A ground-state bootstrap for a spin-½ chain with XXZ, YYZ and ZX terms

Each site n ∈ ℤ has a spin ½, with Pauli matrices Xₙ, Yₙ, Zₙ, and

H = Σₙ [XₙXₙ₊₁Zₙ₊₂ + 0.75 YₙYₙ₊₁Zₙ₊₂ + ZₙXₙ₊₁].

Without a trial state, bound ⟨YₙYₙ₊₁Zₙ₊₂⟩ and the energy per site, e, in every translation-invariant ground state.

Bounds are rounded outwards (lower ones down, upper ones up). Widths and percentages come from the printed bounds.

A ground state is stationary and no local operator A can lower its energy, so ⟨[H, A]⟩ = 0 and ⟨A†[H, A]⟩ ≥ 0. Here

[H, Xₙ] = 2i(YₙXₙ₊₁ + Xₙ₋₂Xₙ₋₁Yₙ + 0.75Yₙ₋₂Yₙ₋₁Yₙ − 0.75Yₙ₋₁ZₙZₙ₊₁ − 0.75ZₙYₙ₊₁Zₙ₊₂),
[H, Yₙ] = 2i(Zₙ₋₁Zₙ − XₙXₙ₊₁ − Xₙ₋₂Xₙ₋₁Xₙ − 0.75Yₙ₋₂Yₙ₋₁Xₙ + Xₙ₋₁ZₙZₙ₊₁ + ZₙXₙ₊₁Zₙ₊₂),
[H, Zₙ] = 2i(−Zₙ₋₁Yₙ − Xₙ₋₁YₙZₙ₊₁ + 0.75Yₙ₋₁XₙZₙ₊₁ + 0.75XₙYₙ₊₁Zₙ₊₂ − YₙXₙ₊₁Zₙ₊₂).

A semidefinite program over locally translation-invariant density matrices on four spins gives only ⟨YₙYₙ₊₁Zₙ₊₂⟩ ≤ 0.708. Each line adds one equation, or the real part of one inequality, rescaled and with its strings translated to the origin. It was picked for its gain and brevity, from up to 12 violated ones tried at that step. Its value at the previous optimum and the program's new bound follow.
- A = X₁: ⟨4Z₁X₂ + 4X₁X₂Z₃ + 9Y₁Y₂Z₃⟩ ≤ 0 (was 6.36), and now ⟨YₙYₙ₊₁Zₙ₊₂⟩ ≤ 0.540.
- A = Y₁Z₂: ⟨7X₁Z₂ + 4Z₁Z₂Z₃ − 4X₁X₂X₃Z₄ + 3Y₁X₂Y₃Z₄ − 7Y₁Y₂X₃Z₄⟩ = 0 (was −2.71), and now ⟨YₙYₙ₊₁Zₙ₊₂⟩ ≤ 0.506.
- A = 3X₁ − iY₁X₂: ⟨48Z₁X₂ + 44X₁X₂Z₃ + 18X₁Z₂Z₃ − 18Y₁X₂Y₃ + 93Y₁Y₂Z₃ + 24X₁X₂X₄ + 18Y₁Y₂X₄⟩ ≤ −24 (was −16.04), and now ⟨YₙYₙ₊₁Zₙ₊₂⟩ ≤ 0.484.
- A = 3X₁ − iY₁Z₂: ⟨20Z₁X₂ + 15X₁X₂Z₃ + 45Y₁Y₂Z₃ + 12X₁X₂Z₄ + 9Y₁Y₂Z₄⟩ ≤ 0 (was 2.25), and now ⟨YₙYₙ₊₁Zₙ₊₂⟩ ≤ 0.475.

Starting afresh from e ≤ 1.692:
- A = Y₁ + 2iX₁X₂: ⟨40Z₁X₂ + 44X₁X₂Z₃ + 16X₁Y₂Y₃ + 27Y₁Y₂Z₃ + 16X₁X₂X₄ + 12Y₁Y₂X₄⟩ ≤ −16 (was 88.24), and now e ≤ 0.220.
- A = 2Z₂ + iZ₁Y₂: ⟨28Z₁X₂ + 36X₁X₂Z₃ + 12X₁Z₂Z₃ + 27Y₁Y₂Z₃ + 16Z₁X₃Z₄⟩ ≤ −16 (was 17.26), and now e ≤ 0.118.
- A = X₁Z₂ − 3Y₁Y₂: ⟨24Z₁X₂ + 28X₁X₂Z₃ + 6Y₁X₂Y₃ + 21Y₁Y₂Z₃ − 8X₁X₂X₄ − 6Y₁Y₂X₄ − 8Z₁X₃Z₄⟩ ≤ 0 (was 14.53), and now e ≤ −0.037.
The short conditions tried left ⟨YₙYₙ₊₁Zₙ₊₂⟩ ≥ −0.708 almost or wholly unchanged.

The state may be averaged over complex conjugation and over the Pauli strings that commute with H, which settles many equations. With the remaining ones that fit the window (for single strings A within it), and the inequalities of all A on k adjacent spins, the bounds are as follows. Widths are those of e, relative to the estimate |e| ≈ 1.3494 from the trial state below.

spins | k | equations | ⟨YₙYₙ₊₁Zₙ₊₂⟩ | e | width / |e| | time
3 | 1 | 1 | −1 to 0.557 | −1.706 to 0.177 | 140% | 0.06 s
4 | 2 | 5 | −0.707 to 0.416 | −1.692 to −0.312 | 102% | 0.1 s
5 | 3 | 22 | −0.537 to 0.063 | −1.4276 to −0.785 | 48% | 2 s
6 | 3 | 92 | −0.497 to 0.008 | −1.411 to −0.805 | 45% | 25 s

A matrix-product state of bond dimension 32 has ⟨YₙYₙ₊₁Zₙ₊₂⟩ = −0.4286 and proves e ≤ −1.3494. On five spins:

conditions | ⟨YₙYₙ₊₁Zₙ₊₂⟩
equations only | −0.578 to 0.578
equations, k = 1 | −0.578 to 0.434
equations, k = 2 | −0.572 to 0.313
equations, k = 3 | −0.537 to 0.063
e ≤ −1.3494 only | −0.528 to −0.293
equations, k = 3, e ≤ −1.3494 | −0.512 to −0.325

The interval from commutators, of width 0.600, is 2.6 times wider than the one from the trial energy, of width 0.235. On five spins positivity alone gives e ≥ −1.4339, and commutators raise that to −1.4276, closing about 7% of its gap to −1.3494. Without a trial state, the best bounds are −0.497 ≤ ⟨YₙYₙ₊₁Zₙ₊₂⟩ ≤ 0.008 and −1.411 ≤ e ≤ −0.805. They come from the first table's row for six spins. The programs' certificates are not printed.